Density-matrix bounds for selenium dioxide (SeO₂) as its Se–O bonds stretch, (12e, 9o)

The model geometry is C2v, with these bond lengths in Å: each Se–O 1.60. Angle: O1–Se–O2 115°. From there Se–O1 and Se–O2 are set to r = 1.4, 1.6, 1.9, 2.3 and 2.7 Å, the pieces moving rigidly. At each point H is the Coulomb Hamiltonian of 12 electrons in the 9 natural orbitals of a ¹A₁ CASSCF/cc-pVDZ solution, with 19 inner orbitals (10 a₁, 1 a₂, 3 b₁, 5 b₂) kept full. This finite model is defined by its integrals in double precision, and its lower bounds say nothing about the continuum.

Orbitals at 1.6 Å (C2v labels; main atomic weights):
1 (b₂): mixed; O 2p 78%, Se 4p 21%
2 (a₁): in-plane π(Se–O); O 2p 73%, Se 4p 15%
3 (b₁): π(Se–O); Se 4p 51%, O 2p 48%
4 (a₁): in-plane π*(Se–O); O 2p 69%, Se 4p 24%
5 (b₂): σ(Se–O); O 2p 90%
6 (a₂): nonbonding π; O 2p 98%
7 (b₁): π*(Se–O); O 2p 51%, Se 4p 47%
8 (a₁): σ*(Se–O); Se 4p 39%, O 2p 34%
9 (b₂): σ*(Se–O); Se 4p 59%, O 2p 24%

E(r) is H's lowest singlet eigenvalue, in millihartree (mEh) from −2549.393 hartree. The correlation energy will mean its depth below the restricted Hartree–Fock solution of H that is reached from Φ, the closed-shell determinant of these orbitals with most weight in that state. How do the lower bounds hold up along this path, and do MP2 or coupled cluster fall below them?

Energy bounds are rounded outwards (lower ones down, upper ones up), and MP2, CCSD and CCSD(T) energies towards E. The bounds' gaps, and the percentages that follow, come from the printed numbers.

⟨H⟩ is linear in the one- and two-electron density matrices (the moments), so its minimum under conditions that every state obeys is a lower bound, here certified in interval arithmetic. The minimizing moments are called the optimum. With annihilators a, occupations n = a†a and their total N, ⟨B†B⟩ ≥ 0 for any linear combination B of monomials aa (D), a†a† (Q) or a†a (G). For aaa (T1) or a†aa (T2), the three-electron terms cancel in ⟨B†B + BB†⟩ ≥ 0. The moments are spin-invariant, and obey the sum rules ⟨X(N − 12)⟩ = ⟨XS_z⟩ = 0 for X = 1 or a†a.

Full CI gives the trial state Ψ (¹A₁), which is numerically exact, so the gaps below are the lower bounds' own slack.
r | natural occupations | weight of Φ | correlation energy | E ≤
1.4 Å | 1.99 1.99 1.98 1.98 1.98 1.95 0.07 0.03 0.03 | 0.94 | 115 | −27.352
1.6 Å | 1.99 1.99 1.97 1.97 1.96 1.89 0.14 0.06 0.05 | 0.89 | 165 | −172.395
1.9 Å | 1.97 1.97 1.94 1.92 1.90 1.68 0.38 0.14 0.10 | 0.73 | 258 | −121.77
2.3 Å | 1.97 1.96 1.94 1.74 1.74 1.19 0.86 0.33 0.26 | 0.41 | 316 | −21.86
2.7 Å | 1.99 1.99 1.98 1.43 1.39 1.02 0.99 0.64 0.57 | 0.20 | 309 | 17.51

Lower bounds, with each gap as a share of the correlation energy:
r | DQ | DQG | DQG+T1 | DQG+T1+T2
1.4 Å | −602 (500%) | −36.23 (7.7%) | −34.74 (6.4%) | −27.676 (0.28%)
1.6 Å | −1217 (633%) | −187.46 (9.1%) | −185.43 (7.9%) | −173.618 (0.74%)
1.9 Å | −1968 (716%) | −152.1 (12%) | −148.9 (11%) | −127.94 (2.4%)
2.3 Å | −2482 (779%) | −58.3 (12%) | −56.1 (11%) | −31.53 (3.1%)
2.7 Å | −2624 (855%) | −9.4 (8.7%) | −8.0 (8.3%) | 7.92 (3.1%)
mean seconds | 0.1 | 0.2 | 0.4 | 3.4

Next is the DQG optimum, uncertified. An eigenvalue is the least value of a condition's mean square over B with coefficients of norm 1 (– if above −10⁻⁵). At 2.3 Å and 2.7 Å another singlet is so close that the optimum may resemble a mixture of states.
r | DQG gap | largest difference from Ψ's occupations | T1 eigenvalue | T2 eigenvalue | gap closed by T1
1.4 Å | 8.878 | 0.015 | −0.0034 | −0.0054 | 17%
1.6 Å | 15.065 | 0.037 | −0.0064 | −0.011 | 13%
1.9 Å | 30.33 | 0.066 | −0.017 | −0.034 | 11%
2.3 Å | 36.44 | 0.17 | −0.039 | −0.075 | 6.0%
2.7 Å | 26.91 | 0.28 | −0.084 | −0.12 | 5.2%

At 1.6 Å, Ψ has the leading weights |222222000⟩ 0.886, |222220200⟩ 0.032, |222211110⟩ 0.018 (digits are occupations of that point's natural orbitals, in order). The DQG optimum violates T1, for example on orbitals 1 [mixed], 2 [in-plane π(Se–O)], 3 [π(Se–O)], 4 [in-plane π*(Se–O)], 7 [π*(Se–O)] and 9 [σ*(Se–O)]. Take B₁ = a₄↑a₃↑a₁↑, B₂ = a₉↑a₇↑a₂↑ and B₃ = a₉↑a₇↑a₄↑, with {B₁†, B₂} = 0 (braces are anticommutators).
rounded mean of | Ψ | DQG
{B₁†, B₁} = n₁↑n₃↑n₄↑ + (1−n₁↑)(1−n₃↑)(1−n₄↑) = 1 − n₁↑ − n₃↑ − n₄↑ + n₁↑n₃↑ + n₁↑n₄↑ + n₃↑n₄↑ | 0.9637 | 0.9562
{B₂†, B₂} = n₂↑n₇↑n₉↑ + (1−n₂↑)(1−n₇↑)(1−n₉↑) | 0.0100 | 0.0083
{B₃†, B₃} = n₄↑n₇↑n₉↑ + (1−n₄↑)(1−n₇↑)(1−n₉↑) | 0.0042 | 0.0030
{B₁†, B₃} = [n₄↑ + (1−n₄↑)]a†₁↑a†₃↑a₉↑a₇↑ = a†₁↑a†₃↑a₉↑a₇↑ | 0.0296 | 0.0266
{B₂†, B₃} = [n₇↑n₉↑ − (1−n₇↑)(1−n₉↑)]a†₂↑a₄↑ = −(1 − n₇↑ − n₉↑)a†₂↑a₄↑ | −0.0036 | −0.0052
For B = B₁ − 12B₂ − 21B₃, the last column gives ⟨B†B + BB†⟩ = 0.9562 + 144×0.0083 + 441×0.0030 − 42×0.0266 − 504×0.0052 = −0.2636, against 1.1983 in Ψ. Alone, this 3×3 block gains next to nothing.

That optimum also violates T2, for example on orbitals 2 [in-plane π(Se–O)], 3 [π(Se–O)], 5 [σ(Se–O)], 7 [π*(Se–O)] and 8 [σ*(Se–O)]. Take B₁ = a†₃↓a₅↑a₂↑ and B₂ = a†₇↓a₈↑a₅↑.
rounded mean of | Ψ | DQG
{B₁†, B₁} = n₂↑(1−n₃↓)n₅↑ + (1−n₂↑)n₃↓(1−n₅↑) = n₃↓ − n₂↑n₃↓ + n₂↑n₅↑ − n₃↓n₅↑ | 0.0122 | 0.0157
{B₂†, B₂} = n₅↑(1−n₇↓)n₈↑ + (1−n₅↑)n₇↓(1−n₈↑) | 0.0070 | 0.0006
{B₁†, B₂} = −[n₅↑ + (1−n₅↑)]a†₂↑a†₇↓a₈↑a₃↓ = −a†₂↑a†₇↓a₈↑a₃↓ | 0.0053 | 0.0061
In the last column the cross term's size exceeds the Cauchy–Schwarz limit √(0.0157×0.0006) = 0.0031. For B = B₁ − 2B₂, ⟨B†B + BB†⟩ = 0.0157 + 4×0.0006 − 4×0.0061 = −0.0063, against 0.0190 in Ψ. Alone, this 2×2 block gains next to nothing.

At 2.3 Å, where the DQG gap is largest in mEh, Ψ has the leading weights |222222000⟩ 0.413, |222220200⟩ 0.261, |222112011⟩ 0.039. The DQG optimum violates T1, for example on orbitals 1 [in-plane π(Se–O)], 2 [mixed], 4, 5 [σ(Se–O)] and 8, 9 [σ*(Se–O)]. Take B₁ = a₅↑a₄↑a₁↓, B₂ = a₉↓a₉↑a₂↑, B₃ = a₈↓a₈↑a₅↑ and B₄ = a₉↓a₉↑a₅↑, with {B₁†, B₂} = {B₂†, B₃} = 0.
rounded mean of | Ψ | DQG
{B₁†, B₁} = n₁↓n₄↑n₅↑ + (1−n₁↓)(1−n₄↑)(1−n₅↑) = 1 − n₁↓ − n₄↑ − n₅↑ + n₁↓n₄↑ + n₁↓n₅↑ + n₄↑n₅↑ | 0.7466 | 0.7428
{B₂†, B₂} = n₂↑n₉↑n₉↓ + (1−n₂↑)(1−n₉↑)(1−n₉↓) | 0.0554 | 0.0945
{B₃†, B₃} = n₅↑n₈↑n₈↓ + (1−n₅↑)(1−n₈↑)(1−n₈↓) | 0.0628 | 0.0630
{B₄†, B₄} = n₅↑n₉↑n₉↓ + (1−n₅↑)(1−n₉↑)(1−n₉↓) | 0.0697 | 0.0563
{B₁†, B₃} = [n₅↑ + (1−n₅↑)]a†₁↓a†₄↑a₈↓a₈↑ = a†₁↓a†₄↑a₈↓a₈↑ | 0.0278 | 0.0640
{B₁†, B₄} = [n₅↑ + (1−n₅↑)]a†₁↓a†₄↑a₉↓a₉↑ = a†₁↓a†₄↑a₉↓a₉↑ | −0.0216 | −0.0518
{B₂†, B₄} = [n₉↑n₉↓ − (1−n₉↑)(1−n₉↓)]a†₂↑a₅↑ = −(1 − n₉↑ − n₉↓)a†₂↑a₅↑ | 0.0194 | 0.0601
{B₃†, B₄} = [n₅↑ + (1−n₅↑)]a†₈↑a†₈↓a₉↓a₉↑ = a†₈↑a†₈↓a₉↓a₉↑ | 0.0344 | 0.0269
For B = B₁ − 4B₂ − 4B₃ + 7B₄, the last column gives ⟨B†B + BB†⟩ = 0.7428 + 16×0.0945 + 16×0.0630 + 49×0.0563 − 8×0.0640 − 14×0.0518 − 56×0.0601 − 56×0.0269 = −0.0877, against 2.5155 in Ψ. Alone, this 4×4 block gains next to nothing.

That optimum also violates T2, for example on orbitals 3 [Se 4pπ], 4, 5 [σ(Se–O)] and 6 [nonbonding π]. Take B₁ = a†₄↓a₆↑a₅↑, B₂ = a†₆↓a₆↑a₃↑ and B₃ = a†₅↓a₆↑a₄↑.
rounded mean of | Ψ | DQG
{B₁†, B₁} = (1−n₄↓)n₅↑n₆↑ + n₄↓(1−n₅↑)(1−n₆↑) = n₄↓ − n₄↓n₅↑ − n₄↓n₆↑ + n₅↑n₆↑ | 0.061 | 0.054
{B₂†, B₂} = n₃↑n₆↑(1−n₆↓) + (1−n₃↑)(1−n₆↑)n₆↓ | 0.043 | 0.041
{B₃†, B₃} = n₄↑(1−n₅↓)n₆↑ + (1−n₄↑)n₅↓(1−n₆↑) | 0.060 | 0.032
{B₁†, B₂} = −[n₆↑ + (1−n₆↑)]a†₅↑a†₆↓a₄↓a₃↑ = −a†₅↑a†₆↓a₄↓a₃↑ | 0.007 | 0.014
{B₁†, B₃} = −[n₆↑ + (1−n₆↑)]a†₅↑a†₅↓a₄↓a₄↑ = −a†₅↑a†₅↓a₄↓a₄↑ | −0.042 | −0.043
{B₂†, B₃} = −[n₆↑ + (1−n₆↑)]a†₃↑a†₅↓a₆↓a₄↑ = −a†₃↑a†₅↓a₆↓a₄↑ | 0.004 | 0.012
For B = 2B₁ − B₂ + 2B₃, the last column gives ⟨B†B + BB†⟩ = 4×0.054 + 0.041 + 4×0.032 − 4×0.014 − 8×0.043 − 4×0.012 = −0.063, against 0.147 in Ψ. Alone, this 3×3 block gains next to nothing.

At 2.7 Å, Ψ has the leading weights |222222000⟩ 0.199, |222220200⟩ 0.187, |222121110⟩ 0.078. The DQG optimum violates T1, for example on orbitals 4, 5 [σ(Se–O)] and 8, 9 [σ*(Se–O)]. Take B₁ = a₅↓a₅↑a₄↑, B₂ = a₈↓a₈↑a₄↑ and B₃ = a₉↓a₉↑a₄↑.
rounded mean of | Ψ | DQG
{B₁†, B₁} = n₄↑n₅↑n₅↓ + (1−n₄↑)(1−n₅↑)(1−n₅↓) = 1 − n₄↑ − n₅↑ − n₅↓ + n₄↑n₅↑ + n₄↑n₅↓ + n₅↑n₅↓ | 0.488 | 0.711
{B₂†, B₂} = n₄↑n₈↑n₈↓ + (1−n₄↑)(1−n₈↑)(1−n₈↓) | 0.146 | 0.083
{B₃†, B₃} = n₄↑n₉↑n₉↓ + (1−n₄↑)(1−n₉↑)(1−n₉↓) | 0.096 | 0.042
{B₁†, B₂} = [n₄↑ + (1−n₄↑)]a†₅↑a†₅↓a₈↓a₈↑ = a†₅↑a†₅↓a₈↓a₈↑ | −0.216 | −0.202
{B₁†, B₃} = [n₄↑ + (1−n₄↑)]a†₅↑a†₅↓a₉↓a₉↑ = a†₅↑a†₅↓a₉↓a₉↑ | −0.129 | −0.090
{B₂†, B₃} = [n₄↑ + (1−n₄↑)]a†₈↑a†₈↓a₉↓a₉↑ = a†₈↑a†₈↓a₉↓a₉↑ | 0.036 | −0.038
For B = B₁ + 2B₂ + 2B₃, the last column gives ⟨B†B + BB†⟩ = 0.711 + 4×0.083 + 4×0.042 − 4×0.202 − 4×0.090 − 8×0.038 = −0.261, against 0.364 in Ψ. Alone, this 3×3 block gains next to nothing.

MP2, CCSD (iterated from the CISD amplitudes) and CCSD(T) are floating-point values for the same H, on the restricted Hartree–Fock solution that Φ relaxes to. A value below a lower bound is marked with the first rung that shows it. A – means that the method was not run, the reference being too poor, or did not converge. A ? means that the printed bounds do not decide. Unmarked values lie above E.
r | HOMO–LUMO gap (hartree) | MP2 | CCSD | CCSD(T)
1.4 Å | 0.72 | −23.1 | −20.4 | −27.75 < DQG+T1+T2
1.6 Å | 0.52 | −166.8 | −157.4 | −173.16 ?
1.9 Å | 0.35 | −83.0 | −86.3 | −122.12 ?
2.3 Å | 0.31 | 257.5 | 43.0 | −37.7 < DQG+T1+T2
2.7 Å | 0.31 | 316.2 | – | –
CCSD(T) is below this H's exact energy at 1.4 Å and 2.3 Å, at 2.3 Å by at least −31.53 − (−37.7) = 6.17 mEh (2.0% of the correlation energy).

One point's lower bound and another's upper bound enclose E(2.7 Å) − E(1.6 Å), which the trial energies put at 189.905.
conditions | at least | at most | width over that
DQG | −9.4 − (−172.395) = 162.995 | 17.51 − (−187.46) = 204.97 | 22%
DQG+T1 | −8.0 − (−172.395) = 164.395 | 17.51 − (−185.43) = 202.94 | 20%
DQG+T1+T2 | 7.92 − (−172.395) = 180.315 | 17.51 − (−173.618) = 191.128 | 5.7%
DQG proves that 1.6 Å is the lowest of these points in this orbital space, whereas DQ cannot rule out 1.4 Å, 1.9 Å, 2.3 Å or 2.7 Å.